Choosing operators to bound an ionization energy: two C–H σ bonds of dimethylamine

Dimethylamine (C₂H₇N, SMILES CNC, with its heavy atoms numbered from the left). Bond lengths in Å: C1–H4 1.09; C1–H5 1.10. We keep 4 electrons in 4 atom-centred combinations of RHF/def2-SVP orbitals, and freeze the other 22. They are 1 = sp(C1→H4), 2 = s(H4), 3 = sp(C1→H5), 4 = s(H5).

Let a_p and b_p remove an up and a down electron from orbital p, and E_pq = a_p†a_q + b_p†b_q. Then H = Σ h_pq E_pq + ½ Σ (pq|rs) (E_pq E_rs − δ_qr E_ps) is defined by these rounded integrals, with h_pq = h_qp and (pq|rs) = (qp|rs) = (rs|pq). Any others are set to zero. That can drop small repulsion integrals, apart from their mean field, which we add to h. With that and the rounding, this H is only a model of the active space. Energies are in millihartree.
h11 = −1927, h22 = −1507, h33 = −1913, h44 = −1513, h12 = −412, h13 = −142, h14 = −51, h23 = −50, h24 = −31, h34 = −411
(11|11) = 802, (11|22) = 498, (11|33) = 651, (11|44) = 377, (22|22) = 800, (22|33) = 378, (22|44) = 263, (33|33) = 796, (33|44) = 492, (44|44) = 788
(12|12) = 16, (13|13) = 66, (14|14) = 6, (23|23) = 6, (34|34) = 16
(11|12) = 4, (11|13) = 28, (11|14) = 18, (11|23) = 6, (11|24) = −5, (11|34) = −21, (22|12) = 31, (22|13) = 23, (22|14) = 13, (22|23) = −19, (22|24) = −6, (22|34) = −7, (33|12) = −23, (33|13) = 27, (33|14) = 6, (33|23) = 18, (33|24) = −4, (33|34) = 7, (44|12) = −7, (44|13) = 23, (44|14) = −17, (44|23) = 12, (44|24) = −5, (44|34) = 31
(12|13) = 7, (12|23) = −3, (13|14) = −5, (13|23) = −6, (13|34) = 7, (14|34) = −2

Let E₁ be the lowest energy of this finite-basis H for 4 electrons with total spin 0 (sector 1), and E₂ that for 3 electrons with total spin 1/2 (sector 2), in the same orbitals. To bound E₂ − E₁ we need both energies from both sides. ⟨H⟩ is linear in the moments γ_pq = ⟨E_pq⟩ and Γ(pq|rs) = ⟨E_pq E_rs⟩ − δ_qr γ_ps, the spin-free one- and two-electron reduced density matrices (RDMs). As H is real, we can take the state to be real, with γ_pq = γ_qp and Γ(pq|rs) = Γ(rs|pq) = Γ(qp|sr). Minimizing ⟨H⟩ over all values of the moments that meet a chosen set of necessary conditions is a semidefinite program, and gives a lower bound (the variational 2-RDM method, or bootstrap).

Our operators are the excitations E_pq, the triplet excitations M_pq = √6 b_p†a_q, the singlet pairs S_pq = b_q a_p + b_p a_q, the triplet pairs T_pq = √6 a_q a_p, the hole pairs S† and T†, and c_p = √2 a_p and c†. The square roots only clear fractions. Averaging a state over all directions of its spin leaves γ and Γ unchanged, so we always do so, for trial states too. Then γ and Γ determine the averages of our operators' products. Normal ordering gives
⟨E_pq†E_rs⟩ = δ_pr γ_qs + Γ(qp|rs)
⟨M_pq†M_rs⟩ = 3δ_pr γ_qs − Γ(qp|rs) − 2Γ(qs|rp)
⟨S_pq†S_rs⟩ = Γ(pr|qs) + Γ(ps|qr)
⟨T_pq†T_rs⟩ = Γ(pr|qs) − Γ(ps|qr)
⟨c_p†c_q⟩ = γ_pq
For holes, replace γ_pq by 2δ_pq − γ_pq, and add 2δ_pq w_rs + 2δ_rs w_pq − δ_ps w_rq − δ_rq w_ps to each Γ(pq|rs), where w = δ − γ.

The N-representability conditions that we impose are:
- Sum rules, two for the number of electrons and one for the total spin: in sector 1, Σ γ_pp = 4, Σ_r Γ(pq|rr) = 3γ_pq and Σ_r Γ(pr|rq) = 0, and in sector 2, Σ γ_pp = 3, Σ_r Γ(pq|rr) = 2γ_pq and Σ Γ(pq|qp) = 0.
- Box bounds: 0 ≤ γ_pp ≤ 2, 0 ≤ Γ(pp|qq) ≤ 4, and any other γ is within ±1 and Γ within ±2.
- ⟨A†A⟩ ≥ 0 for each single operator A above.
- The square O†O has ⟨O†O⟩ ≥ 0 for every real combination O of the operators in a chosen basis, so that their moment matrix ⟨A†B⟩ is positive semidefinite. It has a block for each type of operator, and the constant 1 counts as type E. Complete blocks give the P (S, T), Q (S†, T†) and G (E, M) conditions.

This H is small enough to diagonalize, so we do that first. To make a trial state for each sector, we take the main kets of its exact lowest state, and optimize and round their amplitudes. Each trial state, which we don't normalize, gives an upper bound. In its kets, pq creates the singlet pair a_p†b_q† + a_q†b_p†, pp creates a_p†b_p†, and a lone p creates a_p†.
ψ₁ = 100|12 34⟩ + 92|11 34⟩ + 90|12 33⟩ + 79|11 33⟩ + 75|11 44⟩ + 75|12 44⟩ + 73|22 34⟩ + 71|22 33⟩ + 51|22 44⟩ + 4|13 24⟩ − 3|13 22⟩ − 3|14 22⟩ − 3|33 44⟩ − 2|13 44⟩
Its energy is U₁ ≈ −5622.932, and its correlation energy, counted from the determinant of its most occupied natural orbitals, is 30. The orbitals hold 1.09, 0.91, 1.07 and 0.93 electrons.

ψ₂ = 50|11 4⟩ + 49|11 3⟩ − 47|33 1⟩ − 47|33 2⟩ + 46|12 3⟩ − 45|34 1⟩ + 43|12 4⟩ − 40|34 2⟩ − 31|44 1⟩ + 30|22 3⟩ + 26|22 4⟩ − 26|44 2⟩ + 2|11 2⟩ + 2|23 4⟩ − 2|33 4⟩
Its energy is U₂ ≈ −5068.021, and its correlation energy, counted from the determinant of its most occupied natural orbitals, is 18.4. The orbitals hold 0.90, 0.62, 0.85 and 0.63 electrons. We also solve each sector with complete blocks beforehand, and use those bounds and the exact energies to decide when to stop.

Each sector's gap is its U minus its lower bound, a gain is a rise of that bound, and the window on E₂ − E₁ is the sum of the two gaps. We use one basis for both sectors. We start with the operators that come nearest to annihilating ψ₁:
Block T: T12, T34
Block T†: T12†, T34†
The bounds are then −7584 and −7313.

At each step we look for single operators or groups of up to three that would rule out either sector's minimizer, and shortlist them by cheap estimates that use the trial states. We try each candidate by solving both sectors again, and keep the one that narrows the window most per operator. Those that we show or work through are picked afterwards: the winner, the best for each sector alone, and a sample that favours the better ones. We give each with the lowest eigenvalue that its block would have at each sector's minimizer. It can gain only where that is negative. Choices are made before rounding, and ties or very near ties are broken arbitrarily. Gains, losses and computed bounds follow from the rounded gaps, so a very small gain or loss shows as zero. Moments, matrix entries, weights and other diagnostics are each rounded from unrounded values, so they can disagree in the last digits, or show as zero when small. Numbers are computed in floating point unless they are called proved. Proved bounds are rounded outwards, and their differences come from the printed numbers. By the minimizer we mean the optimal moments, taken near their analytic centre if they aren't unique.

The dual solution is a certificate: it writes ⟨H⟩ as the bound plus nonnegative terms, such as weighted squares. A term's slack is its value in ψ, so the slacks add up to the gap and show where the bound, or ψ, falls short. In a tight certificate, an operator's square can therefore have a large weight only if the operator nearly annihilates ψ. A certificate's split into squares isn't unique, so squares that we quote in different places can come from different splits.

Step 1. The gaps are 1961 and 2245. We try 14 candidates, and show 9.
Sector 1. Terms with most slack, taking at most one from each block: 66(2 − Γ(22|23)) has 132; 66(2 + Γ(13|13)) has 132.
The minimizer in sector 1 has Γ(12|22) = −2 (0.43 in ψ₁; coefficient 62 in ⟨H⟩, counting every term with this moment), γ11 = 1, γ12 = 1, γ22 = 1, Γ(11|22) = 0, Γ(12|21) = 0 and Γ(22|22) = 0. For O = S12† + S22†,
⟨O†O⟩ = [2 − γ11 − γ22 + Γ(11|22) + Γ(12|21)] + [4 − 4γ22 + 2Γ(22|22)] + 2[2Γ(12|22) − 2γ12] = 0.00 + 0.00 − 12.00 = −12.00, against less than 0.1 in ψ₁.
add | eigenvalue in sector 1 | in sector 2 | gain in sector 1 | in sector 2
M13, M21, M22 | −12 | −12 | 142 | 171
M21, M22 | −6.0 | −6.8 | 108 | 130
S12†, S22† | −6.0 | −4.8 | 162 | 146
S34†, S44† | −6.0 | −5.8 | 144 | 145
T13 | −5.7 | −5.3 | 110 | 106
T14 | −3.3 | −0.43 | 12 | 0
T13† | −1.4 | 0.41 | 26 | 0
T14† | −0.044 | −1.9 | 0 | 5
T24† | −5.7 | −2.7 | 110 | 0
We keep T13, which takes a triplet pair from sp(C1→H4) and sp(C1→H5). The new certificate in sector 1 has T13 in the square of T13 − 0.99 T12 + 0.99 T34, with weight 7.1, and its cross terms with T13 supply all of the coefficient 14 of Γ(13|34) in ⟨H⟩.

Step 2. The gaps are 1851 and 2139. We try 13 candidates, and show 7.
The minimizer in sector 1 has Γ(12|22) = −2 (0.43 in ψ₁; coefficient 62 in ⟨H⟩), γ11 = 1, γ12 = 1, γ22 = 1, Γ(11|22) = 0, Γ(12|21) = 0 and Γ(22|22) = 0. For O = S12† + S22†,
⟨O†O⟩ = [2 − γ11 − γ22 + Γ(11|22) + Γ(12|21)] + [4 − 4γ22 + 2Γ(22|22)] + 2[2Γ(12|22) − 2γ12] = 0.00 + 0.00 − 12.00 = −12.00, against less than 0.1 in ψ₁.
add | eigenvalue 1 | eigenvalue 2 | gain 1 | gain 2
M13, M21, M22 | −12 | −12 | 142 | 172
M13, M32, M34 | −13 | −11 | 56 | 49
M43, M44 | −6.0 | −6.8 | 96 | 118
S12†, S22† | −6.0 | −4.8 | 162 | 146
S34†, S44† | −6.0 | −5.8 | 144 | 145
T24 | −4.2 | −2.3 | 46 | 0
T23† | −3.3 | −3.5 | 12 | 10
We keep S12† and S22†. The operator S12† + 0.9 S22† puts an electron into the bonding combination of sp(C1→H4) and s(H4), φ1 + 0.9φ2 (where φ_p is orbital p), which already holds 1.98 electrons. So its square averages to only 0.032 in ψ₁, against 1.2 for S12† alone. The new certificate in sector 1 has S12† in the square of S22† + 0.44 S12†, with weight 34, and its cross terms with S12† supply 60 of the coefficient 62 of Γ(12|22) in ⟨H⟩.

Step 3. The gaps are 1689 and 1993. We try 19 candidates, and show 9.
Sector 1. Slack in each block or other part of the certificate, leaving out any that rounds to zero: box bounds 1387, single operators 269, S† 21, T 12.
The minimizer in sector 1 has Γ(22|24) = 2 (0.01 in ψ₁; coefficient −12 in ⟨H⟩), γ22 = 1, γ24 = 1, γ44 = 1, Γ(22|22) = 0, Γ(22|44) = 1 and Γ(24|42) = 1. For O = S22† − 0.6 S24†,
⟨O†O⟩ = [4 − 4γ22 + 2Γ(22|22)] + 0.36[2 − γ22 − γ44 + Γ(22|44) + Γ(24|42)] − 1.2[2Γ(22|24) − 2γ24] = 0.00 + 0.72 − 2.40 = −1.68, against 1.2 in ψ₁.
add | eigenvalue 1 | eigenvalue 2 | gain 1 | gain 2
M43, M44 | −6.0 | −6.8 | 96 | 118
S14, S44 | −3.5 | −3.4 | 126 | 118
S22, S23 | −3.5 | −3.6 | 133 | 126
S11† | −7.2 | −7.2 | 122 | 98
S14† | −0.53 | 0 | 0 | 0
S24† | −1.3 | −0.87 | 2 | 0
T24 | −4.2 | −2.3 | 46 | 0
T14† | −0.044 | −1.9 | 0 | 5
T23† | −3.3 | −3.5 | 12 | 10
We keep S11†, which puts a singlet pair into sp(C1→H4). The operator S11† + 0.9 S12† puts an electron into the bonding combination of sp(C1→H4) and s(H4), φ1 + 0.9φ2, which already holds 1.98 electrons. So its square averages to only 0.030 in ψ₁, against 0.65 for S11† alone. The new certificate in sector 1 has S11† in the square of S11† + 0.51 S12† + 0.24 S22†, with weight 17, and its cross terms with S11† supply all of the coefficient 16 of Γ(12|12) in ⟨H⟩.

Step 4. The gaps are 1567 and 1895. We try 19 candidates, and show 7.
Sector 2. Slack by part: box bounds 1716, single operators 152, S† 25, T 2.
The minimizer in sector 1 has Γ(13|13) = −2 (0.00 in ψ₁; coefficient 66 in ⟨H⟩), γ11 = 1, γ33 = 1, Γ(11|11) = 0 and Γ(33|33) = 0. For O = S11† + S33†,
⟨O†O⟩ = [4 − 4γ11 + 2Γ(11|11)] + [4 − 4γ33 + 2Γ(33|33)] + 4Γ(13|13) = 0.00 + 0.00 − 8.00 = −8.00, against 1.3 in ψ₁.
add | eigenvalue 1 | eigenvalue 2 | gain 1 | gain 2
M43, M44 | −6.0 | −6.8 | 96 | 118
S22, S23 | −3.5 | −3.6 | 133 | 126
S23† | −4.9 | −4.5 | 95 | 52
S24† | −1.3 | −0.87 | 2 | 0
S33† | −6.9 | −5.4 | 168 | 139
T24 | −4.2 | −2.3 | 46 | 0
T24† | 0 | −0.56 | 0 | 0
We keep S33†, which puts a singlet pair into sp(C1→H5).

Step 5. The gaps are 1399 and 1756. We try 18 candidates, and show 8.
The minimizer in sector 1 has Γ(22|23) = 2 (0.01 in ψ₁; coefficient −38 in ⟨H⟩), Γ(22|22) = 0, Γ(22|33) = 2 and Γ(23|32) = −1. For O = S22 − 0.9 S23,
⟨O†O⟩ = 2Γ(22|22) + 0.81[Γ(22|33) + Γ(23|32)] − 3.6Γ(22|23) = 0.00 + 0.81 − 7.20 = −6.39, against 1.0 in ψ₁.
add | eigenvalue 1 | eigenvalue 2 | gain 1 | gain 2
M11, M14, M31 | −13 | −13 | 53 | 52
S22, S23 | −3.5 | −3.5 | 131 | 126
S14† | −6.8 | −6.5 | 56 | 51
S23† | −7.6 | −7.1 | 125 | 84
S34† | −4.0 | −3.8 | 20 | 33
T24 | −4.2 | −2.3 | 46 | 0
T13† | −4.2 | −2.2 | 46 | 44
T23† | −3.3 | −3.6 | 12 | 10
We keep S23†, which puts a singlet pair into s(H4) and sp(C1→H5).

Step 6. The gaps are 1274 and 1672. We try 18 candidates, and show 6.
Sector 1. Terms with most slack: 123(1 − γ13) has 124; 60(2 − Γ(14|44)) has 120.
The minimizer in sector 2 has Γ(34|44) = −2 (0.18 in ψ₂; coefficient 62 in ⟨H⟩), γ33 = 0.52, γ34 = 1, γ44 = 1, Γ(33|44) = 0.04, Γ(34|43) = −0.04 and Γ(44|44) = 0. For O = M43 − 0.9 M44,
⟨O†O⟩ = [3γ33 − 2Γ(33|44) − Γ(34|43)] + 0.81[3γ44 − 3Γ(44|44)] − 1.8[3γ34 − 3Γ(34|44)] = 1.52 + 2.43 − 16.20 = −12.25, against 0.1 in ψ₂.
add | eigenvalue 1 | eigenvalue 2 | gain 1 | gain 2
M11, M13, M14 | −13 | −13 | 64 | 63
M43, M44 | −6.0 | −6.8 | 96 | 118
S14, S44 | −3.5 | −3.4 | 121 | 117
T24 | −4.2 | −2.2 | 66 | 0
T23† | −2.2 | −2.8 | 5 | 2
T24† | 0 | −0.63 | 0 | 0
We keep S14 and S44.

Step 7. The gaps are 1153 and 1555. We try 22 candidates, and show 6.
The minimizer in sector 1 has γ13 = 1 (−0.01 in ψ₁; coefficient −284 in ⟨H⟩), γ23 = 1 (0.01 in ψ₁; coefficient −100 in ⟨H⟩), γ11 = 1.03, γ12 = 1, γ22 = 0.97 and γ33 = 0.97. For O = c1† + c2† + c3†,
⟨O†O⟩ = [2 − γ11] + [2 − γ22] + [2 − γ33] − 2γ12 − 2γ13 − 2γ23 = 0.97 + 1.03 + 1.03 − 2.00 − 2.00 − 2.00 = −2.97, against 1.0 in ψ₁.
add | eigenvalue 1 | eigenvalue 2 | gain 1 | gain 2
S11 | −4.6 | −5.3 | 18 | 32
S34 | −5.2 | −5.4 | 116 | 112
T24 | −3.7 | −2.7 | 58 | 0
T13† | −3.7 | −2.1 | 58 | 52
T23† | −2.2 | −2.8 | 6 | 2
c1†, c2†, c3† | −1.0 | −0.68 | 160 | 142
We keep S34, which takes a singlet pair from sp(C1→H5) and s(H5). The new certificate in sector 1 has S34 in the square of S44 − 0.27 S14 + 0.19 S34, with weight 63, and its cross terms with S34 supply 48 of the coefficient 62 of Γ(34|44) in ⟨H⟩.

Step 8. The gaps are 1037 and 1443. We try 22 candidates, and show 7.
The minimizer in sector 2 has Γ(12|33) = 2 (0.55 in ψ₂; coefficient −46 in ⟨H⟩), Γ(13|32) = 2 (−0.27 in ψ₂; coefficient −12 in ⟨H⟩), γ33 = 0.52 (0.85 in ψ₂), Γ(11|33) = 0.35, Γ(13|31) = −0.35, Γ(22|33) = 0.64 and Γ(23|32) = 0.26. For O = M23 + 0.9 M13,
⟨O†O⟩ = [3γ33 − 2Γ(22|33) − Γ(23|32)] + 0.81[3γ33 − 2Γ(11|33) − Γ(13|31)] − 1.8[2Γ(12|33) + Γ(13|32)] = 0.02 + 0.98 − 10.80 = −9.80, against 1.6 in ψ₂.
add | eigenvalue 1 | eigenvalue 2 | gain 1 | gain 2
M13, M23 | −3.3 | −5.4 | 56 | 72
S23 | −2.8 | −1.6 | 2 | 0
S24 | −3.0 | −2.7 | 19 | 0
S33 | −5.0 | −6.7 | 67 | 115
S13† | −7.1 | −8.5 | 24 | 51
T23 | −0.85 | −4.3 | 15 | 4
T23† | −3.9 | −2.8 | 10 | 2
We keep S33, which takes a singlet pair from sp(C1→H5).

Step 9. The gaps are 970 and 1328. We try 24 candidates, and show 6.
Sector 1. The off-diagonal moments that lower the minimizer's energy most, relative to ψ₁, are γ13 = 1 (−0.01 in ψ₁; coefficient −284 in ⟨H⟩), Γ(11|13) = −1.82 (0.00 in ψ₁; coefficient 56 in ⟨H⟩) and γ23 = 1 (0.01 in ψ₁; coefficient −100 in ⟨H⟩).
Sector 2. Off the diagonal, the energy is lowered most by γ34 = 1 (0.72 in ψ₂; coefficient −822 in ⟨H⟩), γ12 = 1 (0.74 in ψ₂; coefficient −824 in ⟨H⟩), γ13 = 1 (0.30 in ψ₂; coefficient −284 in ⟨H⟩) and Γ(11|13) = −2 (0.16 in ψ₂; coefficient 56 in ⟨H⟩).
The minimizer in sector 1 has Γ(24|33) = −2 (0.01 in ψ₁; coefficient −8 in ⟨H⟩), Γ(23|34) = −1.63 (0.00 in ψ₁; coefficient 0 in ⟨H⟩), Γ(22|33) = 2.00, Γ(23|32) = −1.00, Γ(33|44) = 0.36 and Γ(34|43) = 0.36. For O = S23 + S34,
⟨O†O⟩ = [Γ(22|33) + Γ(23|32)] + [Γ(33|44) + Γ(34|43)] + 2[Γ(23|34) + Γ(24|33)] = 1.00 + 0.72 − 7.26 = −5.54, against 1.7 in ψ₁.
add | eigenvalue 1 | eigenvalue 2 | gain 1 | gain 2
E22, E23 | −1.6 | −2.3 | 58 | 117
M11, M13, M23 | −10 | −13 | 63 | 80
S13 | −7.9 | −6.5 | 65 | 66
S23 | −3.5 | −1.6 | 6 | 0
T24 | −3.6 | −2.7 | 68 | 0
T13† | −3.6 | −2.2 | 68 | 52
We keep S13, which takes a singlet pair from sp(C1→H4) and sp(C1→H5).

Step 10. The gaps are 905 and 1262. We try 23 candidates, and show 9.
The minimizer in sector 2 has Γ(11|13) = −1.99 (0.16 in ψ₂; coefficient 56 in ⟨H⟩), γ13 = 1 (0.30 in ψ₂; coefficient −284 in ⟨H⟩), γ11 = 0.95, γ33 = 0.52, Γ(11|11) = 0, Γ(11|33) = 0.33 and Γ(13|31) = −0.31. For O = S11† + S13†,
⟨O†O⟩ = [4 − 4γ11 + 2Γ(11|11)] + [2 − γ11 − γ33 + Γ(11|33) + Γ(13|31)] + 2[2Γ(11|13) − 2γ13] = 0.20 + 0.55 − 11.96 = −11.21, against 1.1 in ψ₂.
add | eigenvalue 1 | eigenvalue 2 | gain 1 | gain 2
E22, E23 | −1.6 | −2.3 | 56 | 116
M13, M23 | −3.3 | −5.4 | 54 | 68
M41, M42 | −5.8 | −5.5 | 80 | 56
S24 | −3.1 | −2.7 | 20 | 0
S13† | −6.1 | −8.5 | 58 | 91
S14† | −3.8 | −1.8 | 11 | 12
T23 | −0.74 | −4.2 | 17 | 8
T24 | −3.0 | −2.8 | 62 | 0
c2†, c3†, c4† | −1.0 | −0.70 | 157 | 95
We keep S13†, which puts a singlet pair into sp(C1→H4) and sp(C1→H5).

Step 11. The gaps are 847 and 1171. We try 21 candidates, and show 6.
Sector 1. Terms with most slack: the square of S44 + 0.98 S34 + 0.62 S33 − 0.4 S13 + … with weight 27 has 173; 92(1 − γ24) has 91.
Sector 2. Slack by part: box bounds 781, single operators 112, S 75, S† 181, T 22.
Sector 2. Terms with most slack: 850(1 − γ34) has 235; 766(1 − γ12) has 203; the square of S11† − 0.82 S13† + 0.5 S23† − 0.4 S12† + … with weight 24 has 85.
The minimizer in sector 1 has Γ(14|22) = 2 (−0.01 in ψ₁; coefficient 26 in ⟨H⟩) and Γ(12|24) = 2 (0.01 in ψ₁; coefficient 0 in ⟨H⟩). For A = S12† and B = S24†,
⟨A†A⟩ = 2 − γ11 − γ22 + Γ(11|22) + Γ(12|21) = 0.47
⟨A†B⟩ = −γ14 + Γ(12|24) + Γ(14|22) = 3.98, ⟨B†B⟩ = 2 − γ22 − γ44 + Γ(22|44) + Γ(24|42) = 1.62
So O = A − 0.9B has ⟨O†O⟩ = −5.4, against 1.6 in ψ₁.
add | eigenvalue 1 | eigenvalue 2 | gain 1 | gain 2
E22, E23 | −1.8 | −2.4 | 73 | 117
S11 | −6.9 | −6.1 | 67 | 143
S24† | −3.9 | −1.9 | 12 | 0
S34† | −6.4 | −5.3 | 111 | 101
S44† | −4.1 | −4.0 | 17 | 12
T13† | −2.8 | −2.8 | 73 | 76
We keep S34†, which puts a singlet pair into sp(C1→H5) and s(H5). The operator S34† + 1.1 S33† puts an electron into the bonding combination of s(H5) and sp(C1→H5), φ4 + 1.1φ3, which already holds 1.98 electrons. So its square averages to only 0.031 in ψ₁, against 1.2 for S34† alone. The new certificate in sector 1 has S34† in the square of S34† + 0.85 S33† + 0.15 S13† − 0.03 S11† + …, with weight 78, and its cross terms with S34† supply −266 of the coefficient −822 of γ34 in ⟨H⟩.

Step 12. The gaps are 736 and 1070. We try 22 candidates, and show 8.
The minimizer in sector 1 has Γ(24|43) = −1.91 (0.01 in ψ₁; coefficient 0 in ⟨H⟩), Γ(23|44) = 1.02 (0.00 in ψ₁; coefficient 24 in ⟨H⟩), Γ(22|44) = 0.66, Γ(24|42) = 0.34, Γ(33|44) = 0.43 and Γ(34|43) = 0.39. For O = T24 − T34,
⟨O†O⟩ = [Γ(22|44) − Γ(24|42)] + [Γ(33|44) − Γ(34|43)] − 2[Γ(23|44) − Γ(24|43)] = 0.32 + 0.04 − 5.86 = −5.50, against 1.3 in ψ₁.
add | eigenvalue 1 | eigenvalue 2 | gain 1 | gain 2
E22, E23 | −1.8 | −2.5 | 75 | 129
M41, M42 | −4.2 | −4.5 | 126 | 24
S11 | −5.3 | −5.9 | 91 | 116
S24† | −3.8 | −2.9 | 86 | 1
S44† | −4.4 | −4.4 | 229 | 204
T24 | −2.8 | −2.0 | 71 | 0
T23† | −4.4 | −5.7 | 10 | 8
c2†, c3†, c4† | −1.0 | −0.72 | 149 | 114
We keep S44†, which puts a singlet pair into s(H5). The operator S44† + 1.1 S34† puts an electron into the bonding combination of s(H5) and sp(C1→H5), φ4 + 1.1φ3, which already holds 1.98 electrons. So its square averages to only 0.043 in ψ₁, against 1.0 for S44† alone. The new certificate in sector 1 has S44† in the square of S44† + 0.68 S34† − 0.38 S13† − 0.07 S33† + …, with weight 123, and its cross terms with S44† supply −332 of the coefficient −822 of γ34 in ⟨H⟩.

Step 13. The gaps are 507 and 866. We try 21 candidates, and show 9.
The minimizer in sector 1 has Γ(23|34) = 1.55 (0.00 in ψ₁; coefficient 0 in ⟨H⟩), Γ(24|34) = −0.41 (0.01 in ψ₁; coefficient 0 in ⟨H⟩), Γ(24|33) = 0.55 (0.01 in ψ₁; coefficient −8 in ⟨H⟩), Γ(22|33) = 1.81, Γ(23|32) = −0.93, Γ(33|44) = 0.64, Γ(34|43) = 0.61, Γ(34|44) = 0.53 and Γ(44|44) = 0.45. For O = S23 − S34 + 0.7 S44,
⟨O†O⟩ = [Γ(22|33) + Γ(23|32)] + [Γ(33|44) + Γ(34|43)] + 0.98Γ(44|44) − 2[Γ(23|34) + Γ(24|33)] + 2.8Γ(24|34) − 2.8Γ(34|44) = 0.88 + 1.25 + 0.44 − 4.20 − 1.15 − 1.48 = −4.26, against 0.78 in ψ₁.
add | eigenvalue 1 | eigenvalue 2 | gain 1 | gain 2
E22, E23 | −1.6 | −1.9 | 66 | 93
S11 | −3.6 | −2.8 | 29 | 84
S22, S24 | −4.9 | −4.7 | 62 | 26
S23 | −2.0 | −1.4 | 150 | 116
S14† | −4.3 | −3.4 | 89 | 53
T13† | −2.6 | −2.9 | 66 | 61
T14† | −2.0 | 0.21 | 4 | 0
T23† | −3.6 | −6.9 | 15 | 10
T24† | 0 | −1.7 | 0 | 0
We keep S23, which takes a singlet pair from s(H4) and sp(C1→H5). The operator S23 − 0.9 S13 takes an electron from the antibonding combination of s(H4) and sp(C1→H4), φ2 − 0.9φ1, which holds only 0.018 electrons. So its square averages to only 0.018 in ψ₁, against 0.52 for S23 alone. The new certificate in sector 1 has S23 in the square of S13 − 0.94 S23 + 0.18 S33 + 0.18 S34 + …, with weight 113.

Step 14. The gaps are 357 and 750. We try 21 candidates, and show 7.
Sector 1. Slack by part: box bounds 147, single operators 49, S 41, S† 106, T 14.
Sector 1. Terms with most slack: the square of S22† + 0.81 S11† + 0.4 S33† − 0.39 S23† + … with weight 32 has 85; 50(1 − γ24) has 50; the square of E32 with weight 88 has 38.
Sector 2. Off the diagonal, the energy is lowered most by γ34 = 1 (0.72 in ψ₂; coefficient −822 in ⟨H⟩), γ12 = 1 (0.74 in ψ₂; coefficient −824 in ⟨H⟩), Γ(13|22) = −1.97 (0.14 in ψ₂; coefficient 46 in ⟨H⟩) and γ13 = 0.63 (0.30 in ψ₂; coefficient −284 in ⟨H⟩).
The minimizer in sector 2 has Γ(12|21) = −0.63 (0.28 in ψ₂; coefficient 16 in ⟨H⟩), Γ(11|12) = 0.81 (0.32 in ψ₂; coefficient 8 in ⟨H⟩), γ12 = 1 (0.74 in ψ₂; coefficient −824 in ⟨H⟩), γ11 = 0.73, γ22 = 0.63 and Γ(11|11) = 0. For O = E12 − 0.8 E11,
⟨O†O⟩ = [γ22 + Γ(12|21)] + 0.64[γ11 + Γ(11|11)] − 1.6[γ12 + Γ(11|12)] = 0.00 + 0.47 − 2.90 = −2.43, against 0.02 in ψ₂.
add | eigenvalue 1 | eigenvalue 2 | gain 1 | gain 2
E11, E12 | −0.49 | −1.5 | 23 | 269
E21, E22 | −0.31 | −1.2 | 26 | 262
S24 | −2.1 | −2.2 | 90 | 0
S24† | −5.4 | −3.0 | 52 | 2
T14 | −5.4 | −5.0 | 34 | 36
T24 | −0.82 | −1.9 | 7 | 0
T14† | −1.8 | −0.67 | 2 | 1
We keep E11 and E12. To see why E12 and E11 go together, note that E12|12 3⟩ = E11|11 3⟩. These kets have amplitudes 46 and 49 in ψ₂, so they cancel in E12 − 0.94 E11. Its square averages to 0.031 in ψ₂, against 0.91 for E12 alone. The new certificate in sector 2 has E11 in the square of E11 − 0.95 E12, with weight 134, and its cross terms with E11 supply −255 of the coefficient −824 of γ12 in ⟨H⟩.

Step 15. The gaps are 334 and 481. We try 26 candidates, and show 6.
Sector 2. Terms with most slack: the square of S23† + 0.99 S12† + 0.54 S13† + 0.45 S11† + … with weight 21 has 72; the square of S14 + 0.32 S13 − 0.17 S33 + 0.14 S44 + … with weight 174 has 53; 60(1 − γ24) has 48.
Sector 2. Off the diagonal, the energy is lowered most by γ12 = 1 (0.74 in ψ₂; coefficient −824 in ⟨H⟩), γ13 = 0.64 (0.30 in ψ₂; coefficient −284 in ⟨H⟩) and Γ(11|14) = −1.77 (0.13 in ψ₂; coefficient 36 in ⟨H⟩).
The minimizer in sector 2 has Γ(12|23) = 2 (0.15 in ψ₂; coefficient −6 in ⟨H⟩), γ22 = 0.87, Γ(12|21) = 0.36 and Γ(23|32) = −0.42. For O = E32 − 0.8 E12,
⟨O†O⟩ = [γ22 + Γ(23|32)] + 0.64[γ22 + Γ(12|21)] − 1.6Γ(12|23) = 0.45 + 0.79 − 3.20 = −1.96, against 0.72 in ψ₂.
add | eigenvalue 1 | eigenvalue 2 | gain 1 | gain 2
E13 | −0.046 | −1.2 | 2 | 15
E32 | −0.63 | −1.6 | 3 | 4
S11 | −3.2 | −4.4 | 36 | 96
S22 | −0.84 | −0.59 | 30 | 10
S14† | −4.1 | −3.2 | 58 | 59
T14 | −5.5 | −4.0 | 33 | 37
We keep S11, which takes a singlet pair from sp(C1→H4). The new certificate in sector 2 has S11 in the square of S33 − 0.94 S13 − 0.91 S23 + 0.44 S11 + …, with weight 38, and its cross terms with S11 supply all of the coefficient 66 of Γ(13|13) in ⟨H⟩.

With 18 operators added, the gaps are 297.8 and 385. We stop here to keep the program small. Complete blocks would leave 1.263 and 2.835. This is what each of the earlier choices is now worth:
operators | loss in sector 1 if removed | in sector 2
T13 | 85 | 84
S12†, S22† | 375 | 609
S11† | 145 | 401
S33† | 309 | 524
S23† | 211 | 308
S14, S44 | 334 | 426
S34 | 221 | 367
S33 | 241 | 482
S13 | 217 | 333
S13† | 242 | 297
S34† | 318 | 417
S44† | 216 | 256
S23 | 153 | 242
E11, E12 | 28 | 304

The sum-of-squares certificate for the conditions that we chose, rounded to rational numbers and verified in exact arithmetic, proves E₁ ≥ −5920.8. These are some of its main squares:
weight | operator | slack
197 | S13† + 0.63 S23† − 0.25 S44† + 0.18 S33† + … | 12
194 | S13 − 0.67 S23 + 0.25 S44 − 0.15 S33 + … | 13
176 | S34 − 0.73 S33 − 0.35 S44 − 0.14 S23 + … | 3
170 | S34† + 0.77 S33† + 0.51 S44† + 0.06 S11† + … | 1
Note that S13†|12 34⟩ = −S23†|11 34⟩ and S13†|13 24⟩ = 2 S23†|11 34⟩. In ψ₁, |12 34⟩, |13 24⟩ and |11 34⟩ have amplitudes 100, 4 and 92, so they cancel in S13† + S23†. Its square averages to 0.028 in ψ₁, against 0.39 for S13† alone.

The sum-of-squares certificate for the conditions that we chose, rounded to rational numbers and verified in exact arithmetic, proves E₂ ≥ −5453. These are some of its main squares:
weight | operator | slack
186 | S34† + 0.6 S33† + 0.55 S44† + 0.16 S23† + … | 4
147 | S34 − 0.85 S33 − 0.21 S23 + … | 1
121 | S12† + 0.65 S11† + 0.16 S22† + … | 25
102 | S13† + 0.8 S23† − 0.38 S44† + 0.16 S11† + … | 21

With the trial states, we have proved −5921 ≤ E₁ ≤ −5622 and −5453 ≤ E₂ ≤ −5068, and so 169 ≤ E₂ − E₁ ≤ 853. In particular, sector 1 is the lower. This holds for this rounded H, and is not a bound for the real molecule. Our earlier diagonalization gave E₂ − E₁ ≈ 555.